A band-filling lower bound for the infinite-U Hubbard model on the kagome lattice at n = 1/2

Spin-½ electrons move on an infinite two-dimensional lattice with sites A, B and C in each cell, and the operators c are projected so that no site is doubly occupied. Each cell's bonds, with the far end's cell offset in brackets, are A–B, A–C, B–C, B–A(1,0), C–A(0,1), B–C(1,−1). Each site has four bonds.

  H = −Σ_bonds t T_ij,

with T_ij = Σ_σ (c†_iσ c_jσ + h.c.) and n_i = n_i↑ + n_i↓. Here t = −1. There are n = 1/2 electrons per site, or 3/2 per cell, and e is the ground-state energy per site. How well does Pauli's principle for the projected operators bound e?

Bounds are rounded outwards (lower ones down, upper ones up), and a tiny safety margin can shift even round values. Gaps come from the printed numbers.

All sites are equivalent, so a ground state averaged over lattice symmetries and spin rotations has ⟨n_iσ⟩ = 1/4. The projected operators obey {c_iσ, c†_jσ} = δ_ij (1 − n_i,−σ), so a level ε of the hopping matrix holds at most 3/4 of an electron of each spin. For any μ,
  e ≥ 0.5μ + 2 avg f(ε), with f = min(0, τ) and τ = (3/4)(ε − μ),
where avg is the mean over the levels.

At wave vector k the levels solve ε³ − (6 + 2 cos k₁ + 2 cos k₂ + 2 cos(k₁ − k₂))ε − 4 − 4 cos k₁ − 4 cos k₂ − 4 cos(k₁ − k₂) = 0. Let w sum the products of t over the walks of j steps from A to each site. By j:
    1: −1 on B(−1,0), C(0,−1), B, C. Σw² = 4.
    2: 4 on A; 1 on A(−1,0), B(−1,0), C(−1,0), B(−1,1), A(0,−1), B(0,−1), C(0,−1), B, C, A(0,1), C(1,−1), A(1,0). Σw² = 28.
    3: −7 on 4 sites; −4 on A; −2 on 10 sites; −1 on 12 sites. Σw² = 264.
    4: 28 on A; 15 on 4 sites; 12 on 4 sites; 11 on 4 sites; 6 on A(−1,1), A(1,−1); 4 on 8 sites; 3 on 4 sites; 2 on A(−1,−1), A(1,1); 1 on 16 sites. Σw² = 3004.
    5: −66 on 4 sites; −60 on A; −36 on 4 sites; −34 on 4 sites; −32 on A(−1,1), A(1,−1); −20 on 8 sites; −17 on 4 sites; −8 on A(−1,−1), A(1,1); −6 on 4 sites; −5 on 8 sites; −4 on 4 sites; −2 on 10 sites; −1 on 12 sites. Σw² = 37824.
    6: 264 on A; 196 on 4 sites; 152 on 4 sites; 139 on 4 sites; 112 on A(−1,1), A(1,−1); 79 on 8 sites; 63 on 4 sites; 44 on A(−1,−1), A(1,1); 32 on 4 sites; 29 on 8 sites; 24 on 4 sites; 12 on A(−2,2), A(2,−2); 11 on 8 sites; 7 on 8 sites; 5 on 4 sites; 3 on 4 sites; 2 on 8 sites; 1 on 16 sites. Σw² = 502784.
The moment M_j = avg ε^j is (−1)^j w at the start, and M_2j = Σw². These and longer walks give M_1 = 0, M_2 = 4, M_3 = 4, M_4 = 28, M_5 = 60, M_6 = 264, M_7 = 784 and M_8 = 3004.

A site's |t| add up to 4, so x = ε/4 lies in [−1, 1], and any polynomial p(x) ≤ f there gives a bound. It suffices that p ≤ 0 and p ≤ τ, which exact root isolation confirms. The mean of x^j is M_j/4^j.
  μ = −0.7: τ = 0.75ε + 0.525, p = −1.415x² + 1.005x − 0.179, and −0.35 + 2(−0.179 − 1.415 × 0.25) gives e ≥ −1.4155.
  μ = −1.5: τ = 0.75ε + 1.125, p = −1.56x⁴ + 1.982x³ − 0.407x² − 0.141x − 0.009, and −0.75 + 2(−0.009 − 0.407 × 0.25 + 1.982 × 0.0625 − 1.56 × 0.109375) gives e ≥ −1.0650.
  μ = −1.7: τ = 0.75ε + 1.275, p = −2.445x⁶ + 4.824x⁵ − 2.504x⁴ − 0.263x³ + 0.38x² − 0.01x − 0.016, and −0.85 + 2(−0.016 + 0.38 × 0.25 − 0.263 × 0.0625 − 2.504 × 0.109375 + 4.824 × 15/256 − 2.445 × 33/512) gives e ≥ −1.0225.
For the last, with each entry rounded from its exact value:
ε | τ | f | p
−4 | −1.725 | −1.725 | −9.136
−3 | −0.975 | −0.975 | −2.056
−2 | −0.225 | −0.225 | −0.229
−1 | 0.525 | 0 | −0.001
0 | 1.275 | 0 | −0.016
1 | 2.025 | 0 | −0.005
2 | 2.775 | 0 | −0.003
3 | 3.525 | 0 | −0.003
4 | 4.275 | 0 | −0.034

Upper bounds come from trial states. Uncorrelated sites, filled at random, have energy 0. A Fermi sea with one fixed spin direction on each site (a net spin of 0.25 per site) gives e ≤ −0.8643. Separate strips holding 8/9 of the bonds, in matrix-product states of bond dimension 50, give e ≤ −0.7995. A gap is the distance from a lower bound to −0.8643, relative to the energy 0.8643 gained over the uncorrelated sites.

Higher degrees use longer walks:
highest degree allowed | μ | lower bound | gap | seconds
2 | −0.7 | −1.4155 | 64% | 0.1
4 | −1.5 | −1.0650 | 23% | 0.1
6 | −1.7 | −1.0225 | 18% | 0.1
8 | −1.81 | −1.0080 | 17% | 0.1
12 | −1.87 | −1.0031 | 16% | 0.2
16 | −1.92 | −1.0013 | 16% | 0.3
24 | −1.95 | −1.0005 | 16% | 0.6

Without the projection, the degree-24 bound on the free band is −1.0061, a gap of 16%.

Anderson's bound instead spreads one cell of H − μN over equivalent terms of an operator h on the sites A01 B01 C01 A02 C10 A11, numbered from 1, and takes its lowest level over all particle numbers. Sites are named by position, so B10 is site B of cell (1,0). The best weights, at μ = −0.85, round to
  h = 1.44 T_12 + 0.58 T_13 + 1.45 T_23 + 2.26(T_25 + T_26)/2 + 0.27 T_56 + 0.58 n_1 + 0.85 n_2 + 0.58 n_3 + 0.54(n_5 + n_6)/2.
With 0, 1, 2, … electrons the lowest levels are about 0.00, −1.725, −1.725, −1.725, −1.725, −0.95, 2.55. The proved minimum gives e ≥ [−1.7251 − 0.85 × 1.5]/3 ≥ −1.0001.
Below, n varies, and new upper bounds are from mean-field states.
n | no projection | degree 24 | cluster | upper bound
1/8 | −0.2560 | −0.2557 | −0.2501 | −0.2499
1/4 | −0.5080 | −0.5068 | −0.5001 | −0.4999
1/2 | −1.0061 | −1.0005 | −1.0001 | −0.8643
3/4 | −1.4835 | −1.1060 | −0.8440 | −0.7150
7/8 | −1.6433 | −0.7449 | −0.5001 | −0.4214
The cluster beats the degree-24 bound in every row.

Result: −1.0001 ≤ e ≤ −0.8643, a gap of 16%. The lower bound comes from the cluster, as worked above.